Density-matrix bounds for AlBr₂ as the Al–Br1 bond stretches, (7e, 7o)

The model geometry is C2v, with these bond lengths in Å: each Al–Br 2.27. Angle: Br1–Al–Br2 120°. From there Al–Br1 is set to r = 2.27, 2.7, 3.3, 3.9, 4.5 and 5.7 Å, the pieces moving rigidly. At each point H is the Coulomb Hamiltonian of 7 electrons in the 7 natural orbitals of a ²A′ CASSCF/cc-pVDZ solution, with 38 inner orbitals (28 a′, 10 a″) kept full. This finite model is defined by its integrals in double precision, and its lower bounds say nothing about the continuum.

Orbitals at 2.27 Å (Cs labels; main atomic weights; outer means beyond the valence shells):
1 (a′): σ(Al–Br1); Br1 4p 75%, Al 3s 13%
2 (a″): Br2 4pπ
3 (a′): σ(Al–Br2); Br2 4p 75%
4 (a′): on Al; Al 3s 48%, Al 3p 38%
5 (a′): partly outer
6 (a″): outer Br2 d
7 (a′): partly outer

E(r) is H's lowest doublet eigenvalue, in millihartree (mEh) from −5386.807 hartree. The correlation energy will mean its depth below Φ, the high-spin determinant of these orbitals with most weight in that state. How do the lower bounds hold up along this path, and what do they prove about its shape?

Energy bounds are rounded outwards (lower ones down, upper ones up). The gaps and percentages that follow come from the printed numbers.

⟨H⟩ is linear in the one- and two-electron density matrices (the moments), so its minimum under conditions that every state obeys is a lower bound, here certified in interval arithmetic. The minimizing moments are called the optimum. With annihilators a, occupations n = a†a and their total N, ⟨B†B⟩ ≥ 0 for any linear combination B of monomials aa (D), a†a† (Q) or a†a (G). For aaa (T1) or a†aa (T2), the three-electron terms cancel in ⟨B†B + BB†⟩ ≥ 0. With S_z = S = 1/2, the sum rules are ⟨X(N↑ − 4)⟩ = ⟨X(N↓ − 3)⟩ = ⟨XS₊⟩ = 0 for X = 1 or a†a.

Full CI gives the trial state Ψ (²A′), which is numerically exact, so the gaps below are the lower bounds' own slack.
r | natural occupations | weight of Φ | correlation energy | E ≤
2.27 Å | 1.99 1.99 1.98 1.00 0.02 0.02 0.01 | 0.98 | 34.6 | −35.083
2.7 Å | 1.99 1.98 1.97 1.00 0.03 0.02 0.02 | 0.96 | 40.0 | −15.839
3.3 Å | 1.99 1.98 1.91 1.00 0.08 0.02 0.02 | 0.92 | 54.5 | 26.098
3.9 Å | 1.99 1.98 1.93 1.00 0.07 0.02 0.02 | 0.95 | 42.0 | 34.900
4.5 Å | 1.99 1.98 1.93 1.00 0.07 0.02 0.02 | 0.95 | 41.5 | 34.868
5.7 Å | 1.99 1.98 1.93 1.00 0.07 0.02 0.02 | 0.95 | 41.6 | 34.893

Lower bounds, with each gap as a share of the correlation energy:
r | DQ | DQG | DQG+T1 | DQG+T1+T2
2.27 Å | −111.5 (221%) | −36.344 (3.6%) | −35.336 (0.73%) | −35.103 (0.058%)
2.7 Å | −102.1 (216%) | −17.709 (4.7%) | −16.216 (0.94%) | −15.868 (0.073%)
3.3 Å | −68.4 (173%) | 24.05 (3.8%) | 25.619 (0.88%) | 26.065 (0.061%)
3.9 Å | −57.5 (220%) | 33.771 (2.7%) | 34.656 (0.58%) | 34.879 (0.050%)
4.5 Å | −51.9 (209%) | 33.991 (2.1%) | 34.704 (0.40%) | 34.851 (0.041%)
5.7 Å | −47.0 (197%) | 34.065 (2.0%) | 34.748 (0.35%) | 34.877 (0.038%)
mean seconds | 0.3 | 0.5 | 1.1 | 8.1

Next is the DQG optimum, uncertified. An eigenvalue is the least value of a condition's mean square over B with coefficients of norm 1 (– if above −10⁻⁵).
r | DQG gap | largest difference from Ψ's occupations | T1 eigenvalue | T2 eigenvalue | gap closed by T1
2.27 Å | 1.261 | 0.0019 | −0.0026 | −0.0040 | 80%
2.7 Å | 1.870 | 0.0029 | −0.0036 | −0.0065 | 80%
3.3 Å | 2.048 | 0.0035 | −0.0039 | −0.0070 | 77%
3.9 Å | 1.129 | 0.0020 | −0.0034 | −0.0068 | 78%
4.5 Å | 0.877 | 0.0015 | −0.0041 | −0.0082 | 81%
5.7 Å | 0.828 | 0.0014 | −0.0043 | −0.0095 | 82%

At 2.27 Å, Ψ has the leading weights |2221000⟩ 0.976, |2111110⟩ 0.0058, |0221002⟩ 0.0042 (digits are occupations of that point's natural orbitals, in order). The DQG optimum violates T2, for example on orbitals 2 [Br2 4pπ], 3 [σ(Al–Br2)], 5 [partly outer] and 6 [outer Br2 d]. Take B₁ = a†₆↑a₆↓a₃↓ and B₂ = a†₅↑a₆↓a₂↓ (braces are anticommutators).
rounded mean of | Ψ | DQG
{B₁†, B₁} = n₃↓(1−n₆↑)n₆↓ + (1−n₃↓)n₆↑(1−n₆↓) = n₆↑ − n₃↓n₆↑ + n₃↓n₆↓ − n₆↑n₆↓ | 0.0023 | 0.0018
{B₂†, B₂} = n₂↓(1−n₅↑)n₆↓ + (1−n₂↓)n₅↑(1−n₆↓) | 0.0031 | 0.0010
{B₁†, B₂} = −[n₆↓ + (1−n₆↓)]a†₃↓a†₅↑a₆↑a₂↓ = −a†₃↓a†₅↑a₆↑a₂↓ | −0.0025 | −0.0032
In the last column the cross term's size exceeds the Cauchy–Schwarz limit √(0.0018×0.0010) = 0.0013. For B = B₁ + B₂, ⟨B†B + BB†⟩ = 0.0018 + 0.0010 − 2×0.0032 = −0.0036, against 0.0004 in Ψ. Alone, this 2×2 block gives E ≥ −36.259, closing 6.7% of the gap.

That optimum also violates T1, for example on orbitals 2 [Br2 4pπ], 3 [σ(Al–Br2)] and 6 [outer Br2 d]. Take B₁ = a₆↓a₃↓a₃↑ and B₂ = a₆↓a₂↓a₂↑.
rounded mean of | Ψ | DQG
{B₁†, B₁} = n₃↑n₃↓n₆↓ + (1−n₃↑)(1−n₃↓)(1−n₆↓) = 1 − n₃↑ − n₃↓ − n₆↓ + n₃↑n₃↓ + n₃↑n₆↓ + n₃↓n₆↓ | 0.0063 | 0.0050
{B₂†, B₂} = n₂↑n₂↓n₆↓ + (1−n₂↑)(1−n₂↓)(1−n₆↓) | 0.0032 | 0.0015
{B₁†, B₂} = [n₆↓ + (1−n₆↓)]a†₃↑a†₃↓a₂↓a₂↑ = a†₃↑a†₃↓a₂↓a₂↑ | 0.0043 | 0.0042
In the last column the cross term's size exceeds the Cauchy–Schwarz limit √(0.0050×0.0015) = 0.0027. For B = B₁ − B₂, ⟨B†B + BB†⟩ = 0.0050 + 0.0015 − 2×0.0042 = −0.0019, against 0.0009 in Ψ. Alone, this 2×2 block gives E ≥ −36.307, closing 2.9% of the gap.

At 3.3 Å, where the DQG gap is largest in mEh, Ψ has the leading weights |2221000⟩ 0.916, |2211100⟩ 0.050, |2201200⟩ 0.016. The DQG optimum violates T2, for example on orbitals 1 [Br2 4pπ], 2 [σ(Al–Br2)] and 6, 7 [outer Br2 d]. Take B₁ = a†₇↑a₇↓a₂↓ and B₂ = a†₆↑a₇↓a₁↓.
rounded mean of | Ψ | DQG
{B₁†, B₁} = n₂↓(1−n₇↑)n₇↓ + (1−n₂↓)n₇↑(1−n₇↓) = n₇↑ − n₂↓n₇↑ + n₂↓n₇↓ − n₇↑n₇↓ | 0.0022 | 0.0016
{B₂†, B₂} = n₁↓(1−n₆↑)n₇↓ + (1−n₁↓)n₆↑(1−n₇↓) | 0.0032 | 0.0012
{B₁†, B₂} = −[n₇↓ + (1−n₇↓)]a†₂↓a†₆↑a₇↑a₁↓ = −a†₂↓a†₆↑a₇↑a₁↓ | 0.0025 | 0.0034
In the last column the cross term's size exceeds the Cauchy–Schwarz limit √(0.0016×0.0012) = 0.0014. For B = B₁ − B₂, ⟨B†B + BB†⟩ = 0.0016 + 0.0012 − 2×0.0034 = −0.0040, against 0.0004 in Ψ. Alone, this 2×2 block gives E ≥ 24.182, closing 6.4% of the gap.

That optimum also violates T1, for example on orbitals 1 [Br2 4pπ], 2 [σ(Al–Br2)] and 7 [outer Br2 d]. Take B₁ = a₇↓a₂↓a₂↑ and B₂ = a₇↓a₁↓a₁↑.
rounded mean of | Ψ | DQG
{B₁†, B₁} = n₂↑n₂↓n₇↓ + (1−n₂↑)(1−n₂↓)(1−n₇↓) = 1 − n₂↑ − n₂↓ − n₇↓ + n₂↑n₂↓ + n₂↑n₇↓ + n₂↓n₇↓ | 0.0061 | 0.0049
{B₂†, B₂} = n₁↑n₁↓n₇↓ + (1−n₁↑)(1−n₁↓)(1−n₇↓) | 0.0032 | 0.0013
{B₁†, B₂} = [n₇↓ + (1−n₇↓)]a†₂↑a†₂↓a₁↓a₁↑ = a†₂↑a†₂↓a₁↓a₁↑ | 0.0042 | 0.0046
In the last column the cross term's size exceeds the Cauchy–Schwarz limit √(0.0049×0.0013) = 0.0025. For B = B₁ − B₂, ⟨B†B + BB†⟩ = 0.0049 + 0.0013 − 2×0.0046 = −0.0030, against 0.0009 in Ψ. Alone, this 2×2 block gives E ≥ 24.122, closing 3.5% of the gap.

At 5.7 Å, Ψ has the leading weights |2221000⟩ 0.949, |2201200⟩ 0.036, |1121011⟩ 0.0061. The DQG optimum violates T1, for example on orbitals 2 [σ(Al–Br2)], 3 [on Al] and 6 [outer Br2 d]. For B = a₆↓a₃↓a₂↓, {B†, B} = n₂↓n₃↓n₆↓ + (1−n₂↓)(1−n₃↓)(1−n₆↓) = 1 − n₂↓ − n₃↓ − n₆↓ + n₂↓n₃↓ + n₂↓n₆↓ + n₃↓n₆↓ has the mean 0.002 in Ψ, but −0.003 in that optimum. Alone, this inequality gives E ≥ 34.072, closing 0.8% of the gap.

One point's lower bound and another's upper bound enclose E(5.7 Å) − E(2.27 Å), which the trial energies put at 69.976.
conditions | at least | at most | width over that
DQG | 34.065 − (−35.083) = 69.148 | 34.893 − (−36.344) = 71.237 | 3.0%
DQG+T1 | 34.748 − (−35.083) = 69.831 | 34.893 − (−35.336) = 70.229 | 0.57%
DQG+T1+T2 | 34.877 − (−35.083) = 69.96 | 34.893 − (−35.103) = 69.996 | 0.051%
DQG proves that 2.27 Å is the lowest of these points in this orbital space, whereas DQ cannot rule out 2.7 Å, 3.3 Å, 3.9 Å, 4.5 Å or 5.7 Å.